TM gap above band 3 of a hexagonal photonic crystal of round holes, with plane group p6mm

Light in the plane of an infinite crystal obeys −∇²E = (2πν)² εE, for the field perpendicular to the plane, where ν is 1 over the vacuum wavelength. The cell is spanned by two unit vectors 120° apart. With centres in fractional coordinates, ε = 1 in discs of radius 0.26 centred at (1/3, 2/3) and (2/3, 1/3); and ε = 12 elsewhere. Bound max ν₃(k) and min ν₄(k) over the Brillouin zone.

Bounds, including that on |k|, are rounded outwards (lower ones down, upper ones up). So are the percentages that bound gap/midgap, which come from the printed bounds on ν.

Wave vectors are listed in the reciprocal basis, so exp(2πi G·r) is periodic for integers G = (h, j), and |G|² = (4/3)[h² + hj + j²]. The discs fill f = 2×π×0.26²/(√3/2) ≈ 0.4905 of the cell. So ε has mean 6.605 and Fourier coefficients (−11) × f F S, where F = 2J₁(x)/x at x = 2π|G| × radius, and S is the mean of exp(−2πi G·r) over the centres. These are the first few, with each entry calculated from unrounded values:

G | G² | x | F | S | coefficient
(1, 0) | 4/3 | 1.89 | 0.616 | −0.5 | 1.663
(1, 1) | 4 | 3.27 | 0.143 | 1 | −0.773
(2, 0) | 16/3 | 3.77 | 0.013 | −0.5 | 0.034
(2, 1) | 28/3 | 4.99 | −0.131 | −0.5 | −0.353
(3, 0) | 12 | 5.66 | −0.116 | 1 | 0.627
(2, 2) | 16 | 6.53 | −0.044 | 1 | 0.238
(3, 1) | 52/3 | 6.80 | −0.019 | −0.5 | −0.051

Write [g] for a function's matrix in the kept plane waves. Ritz's method, with [ε], gives upper bounds. By Cauchy–Schwarz, multiplication by a positive g is at least the operator that is [1/g]⁻¹ on those waves and 0 on the rest. Apply that to g = c − ε, with a constant c > 12. The omitted waves then decouple and see ε = c. So replacing [ε] by c − [1/g]⁻¹ gives lower bounds, so long as each omitted wave has |k + G|² ≥ cν².

Symmetry and time reversal leave 1/12 of the zone, a triangle with corners Γ = (0, 0), M = (1/2, 0) and K = (1/3, 1/3). There |k| ≤ 0.667, so c = (least omitted |G| − 0.667)²/0.52², rounded down, serves up to ν = 0.52. Where a coarse search puts the edges:

waves | next G² | c | ν₃ at Γ | ν₄ at M | time
13 | 16/3 | 9.97 | ≤ 0.375, no lower bound | ≤ 0.444, no lower bound | 2 ms
43 | 52/3 | 45.2 | [0.3700, 0.3724] | [0.4162, 0.4247] | 6 ms
121 | 48 | 144 | [0.37178, 0.37217] | [0.4219, 0.4231] | 20 ms
349 | 388/3 | 423 | [0.372050, 0.372124] | [0.42266, 0.42287] | 0.2 s

With 349 waves, the symmetry points and corners have:

k | vacuum ν² | ν₃ | ν₄
Γ | 0, 4/3 (×6) | [0.372, 0.373] | [0.435, 0.436]
M | 1/3 (×2), 1 (×2) | [0.347, 0.348] | [0.422, 0.423]
K | 4/9 (×3), 16/9 (×3) | [0.279, 0.280] | [0.489, 0.490]

The quadratic form is convex in k. So on a triangle, the top Ritz value in the centre's three lowest states is greatest at a corner, and bounds ν₃ from above. Five triangles give ν₃ ≤ 0.3809:

corners | its ν there
Γ, (1/8, 0), (1/12, 1/12) | 0.3809, 0.3690, 0.3675
(1/12, 1/12), (1/4, 0), (1/6, 1/6) | 0.3678, 0.3650, 0.3472
(1/8, 0), (1/4, 0), (1/12, 1/12) | 0.3687, 0.3603, 0.3683
(1/6, 1/6), M, K | 0.3482, 0.3666, 0.2869
(1/4, 0), M, (1/6, 1/6) | 0.3627, 0.3532, 0.3497

For ν₄, take the lower-bound form, replace it by its tangent in k at the centre, and add a large penalty, of rank three, on its own three lowest states there. The least eigenvalue is then at most ν₄², and concave in k, so it's least at a corner. Five triangles give ν₄ ≥ 0.4101:

corners | its ν there
Γ, (1/4, 0), (1/6, 1/6) | 0.4160, 0.4282, 0.4446
(1/6, 1/6), (1/3, 1/12), K | 0.4501, 0.4285, 0.4815
(1/4, 0), M, (1/6, 1/6) | 0.4276, 0.4101, 0.4475
(1/3, 1/12), (5/12, 1/6), K | 0.4265, 0.4488, 0.4852
(1/3, 1/12), M, (5/12, 1/6) | 0.4316, 0.4148, 0.4449

Now bisect the worst cell repeatedly, each half keeping its parent's bound if that is better.

triangles | max ν₃ ≤ | min ν₄ ≥ | gap/midgap ≥ | time
1 + 1 | 0.4193 | 0.3884 | not proved | 0.1 s
5 + 5 | 0.3809 | 0.4101 | 7.3% | 0.6 s
20 + 20 | 0.3722 | 0.4224 | 12.6% | 2.5 s
20 + 80 | 0.3722 | 0.4226 | 12.6% | 8.3 s

So 0.3722 < ν < 0.4226 has no TM mode. Conversely ν₃ ≥ 0.372050 at Γ and ν₄ ≤ 0.42287 at M, which encloses both edges and limits the ratio to 12.8%. Before rounding, the cutoff's uncertainty in those two levels makes up nearly all of the enclosures' combined width. Those two Ritz states hold 98% and 92% of their electric energy where ε = 12.

TE modes fill this gap: band 3 runs from below 0.326 at K to above 0.474 at Γ.

With 151 waves and other sizes:

radius | max ν₃ | min ν₄
0.215 | [0.351, 0.352] | [0.365, 0.366]
0.245 | [0.363, 0.364] | [0.398, 0.400]
0.275 | [0.381, 0.383] | [0.451, 0.454]

Raising ε anywhere lowers every frequency, so 0.383 < ν < 0.398 stays free of TM modes even if each radius errs independently by up to 0.015.